A one-dimensional cluster A₃BC with contact forces

The real line holds three bosons A of mass 4, one particle B of mass 1 and a fixed centre C. H = Σpᵢ²/2mᵢ + Σgᵢⱼδ(xᵢ − xⱼ) over ten pairs (ħ = 1), where g(AA) = 0, g(AB) = −3, g(AC) = −2 and g(BC) = 1. Is A₃BC stable, and where is the bottom E of its spectrum?

Decimal bounds, including those on the margin of stability, are rounded outwards (lower ones down, upper ones up). Percentages come from the printed bounds.

A pair of reduced mass μ has the cusp exp(−κ|x|), with κ = −μg: κ(AA) = 0 × 2 = 0, κ(AB) = 3 × 4/5 = 12/5, κ(AC) = 2 × 4 = 8 and κ(BC) = −1 × 1 = −1. So AB is bound at −½ × 12/5 × 3 = −18/5 and AC is bound at −½ × 8 × 2 = −8.

Share each particle's kinetic energy equally among its attractive pairs (two for A, three for B), which then have reduced masses μ(AB) = 24/11 and μ(AC) = 8. Dropping the BC repulsion leaves E ≥ −Σμg²/2 = −852/11 ≥ −77.4546.

Barta: E is at least the least Hψ/ψ of any positive ψ. The product ψ of the ten cusps cancels every δ, and decays in each gap at the rate a = Σκ of the pairs spanning it. With vᵢ = −∂ᵢ ln ψ/mᵢ, the ten orderings up to reflection have
ordering | a | v | Hψ/ψ = −Σ½mv² | probability
AAABC | 52/5, 104/5, 156/5, 23 | −13/5, −13/5, −13/5, 41/5, 0 | −3709/50 | 0.0188
AAACB | 52/5, 104/5, 156/5, 31/5 | −13/5, −13/5, −13/5, 0, 31/5 | −2989/50 | 0.0696
AABAC | 52/5, 104/5, 87/5, 23 | −13/5, −13/5, 17/5, −7/5, 0 | −1837/50 | 0.0336
AABCA | 52/5, 104/5, 87/5, 52/5 | −13/5, −13/5, 17/5, 0, 13/5 | −2317/50 | 0.0744
AACAB | 52/5, 104/5, 59/5, 31/5 | −13/5, −13/5, 0, 7/5, 31/5 | −2509/50 | 0.1840
AACBA | 52/5, 104/5, 59/5, 52/5 | −13/5, −13/5, 0, 7/5, 13/5 | −2077/50 | 0.1097
ABAAC | 52/5, 59/5, 87/5, 23 | −13/5, −7/5, −7/5, −7/5, 0 | −1117/50 | 0.0593
ABACA | 52/5, 59/5, 87/5, 52/5 | −13/5, −7/5, −7/5, 0, 13/5 | −1597/50 | 0.1311
ACAAB | 52/5, 87/5, 59/5, 31/5 | −13/5, 0, 7/5, 7/5, 31/5 | −2029/50 | 0.2200
BAAAC | 31/5, 59/5, 87/5, 23 | −31/5, −7/5, −7/5, −7/5, 0 | −1549/50 | 0.0995
The least value, in AAABC, proves E ≥ −3709/50 = −74.1800. The probabilities go as 1/Πa, and averaging with their unrounded values gives E ≤ −41.5483.

The v need not be a gradient. Squaring ∂ᵢ + mᵢvᵢ proves E ≥ −max Σ½mv² whenever the separation speeds of two neighbours, before and after their exchange, add up to at least −2g: 0 for AA, 6 for AB, 4 for AC and −2 for BC. The centre C keeps v = 0. The optimum rounds to this, with v reversed and negated in mirror images.
ordering | v | Σ½mv²
AAABC | −1.89, −1.89, −1.89, 6.51, 0 | 42.62265
AAACB | −2.33, −2.33, −2.33, 0, 4.51 | 42.74345
AABAC | −3.08, −3.08, 0.93, −1.47, 0 | 42.69985
AABCA | −2.54, −2.54, 2.84, 0, 2.53 | 42.641
AACAB | −2.32, −2.32, 0, 1.67, 5.58 | 42.6756
AACBA | −2.51, −2.51, 0, 0.84, 2.93 | 42.723
ABAAC | −3.81, −3.4, −1.41, −1.41, 0 | 42.7646
ABACA | −3.38, −2.11, −1.49, 0, 2.59 | 42.93125
ACAAB | −2.34, 0, 1.68, 1.68, 6.41 | 42.78485
BAAAC | −7.25, −1.66, −1.66, −1.66, 0 | 42.81485
In AACAB, for instance, AA has 2 × 0 = 0, AC has 2.32 + 1.68 = 4 with ACAAB, CA has 1.67 + 2.33 = 4 with AAACB and AB has 3.91 + 2.09 = 6 with AACBA. Hence E ≥ −42.93125.

For an upper bound, let the rate in a gap depend freely on the two groups that it separates: a = 10.6 for A–A₂BC, 5.9 for B–A₃C, 24.7 for C–A₃B, 20.6 for A₂–ABC, 12.4 for AB–A₂C, 18.6 for AC–A₂B and 30.3 for BC–A₃.
ordering | probability | v | Σ½mv² | contacts Σga
AAABC | 0.0193 | −2.65, −2.5, −2.425, 5.6, 0 | 53.99 | −90.9 + 24.7 = −66.2
AAACB | 0.0809 | −2.65, −2.5, −2.425, 0, 5.9 | 55.71 | −60.6 + 5.9 = −54.7
AABAC | 0.0315 | −2.65, −2.5, 2, −1.525, 0 | 33.20 | −61.8 − 55.8 − 49.4 = −167
AABCA | 0.0734 | −2.65, −2.5, 2, 0, 2.65 | 42.59 | −61.8 + 18.6 − 21.2 = −64.4
AACAB | 0.1977 | −2.65, −2.5, 0, 1.625, 5.9 | 49.23 | −41.2 − 24.8 − 17.7 = −83.7
AACBA | 0.1100 | −2.65, −2.5, 0, 1.8, 2.65 | 42.21 | −41.2 + 12.4 − 31.8 = −60.6
ABAAC | 0.0523 | −2.65, −1.8, −1.55, −1.525, 0 | 25.12 | −31.8 − 37.2 − 49.4 = −118.4
ABACA | 0.1219 | −2.65, −1.8, −1.55, 0, 2.65 | 34.52 | −31.8 − 37.2 − 37.2 − 21.2 = −127.4
ACAAB | 0.2190 | −2.65, 0, 1.55, 1.625, 5.9 | 41.54 | −21.2 − 37.2 − 17.7 = −76.1
BAAAC | 0.0940 | −5.9, −1.625, −1.55, −1.525, 0 | 32.14 | −17.7 − 49.4 = −67.1
The unrounded entries give E ≤ −41.8600, and sums of 3, 8 and 24 such functions, with identical particles told apart and then symmetrized, give −41.9584, −42.1208 and −42.2003 (3.2 s).

Against E ≤ −42.2003, relative gaps are 84% for shared kinetic energy, 76% for Barta and 1.3% for the unrounded v, whose bound is −42.7472 (30 ms). Dropping the BC repulsion lowers that to −46.771. Uncertified, the optimum's multipliers (and the trial state) give probability 0.215 (0.215) to ACAAB, 0.230 (0.214) to AACAB and 0.102 (0.117) to ABACA, the trial state's three likeliest orderings, while ⟨δ⟩ is 4.68 (4.74) for AA, 4.06 (3.92) for AB, 8.77 (8.79) for AC and 3.65 (3.67) for BC.

The same bound on the fragments gives thresholds of at least −25.3269 for A + A₂BC, −24 for B + A₃C, −98/5 for AB + A₂C, at least −17.0000 for AC + A₂B, at least −15.4668 for C + A₃B, at least −10.5932 for A₂ + ABC and 0 for BC + A₃. So A₃BC is stable, by at least 16.8734, or about 40% of |E|.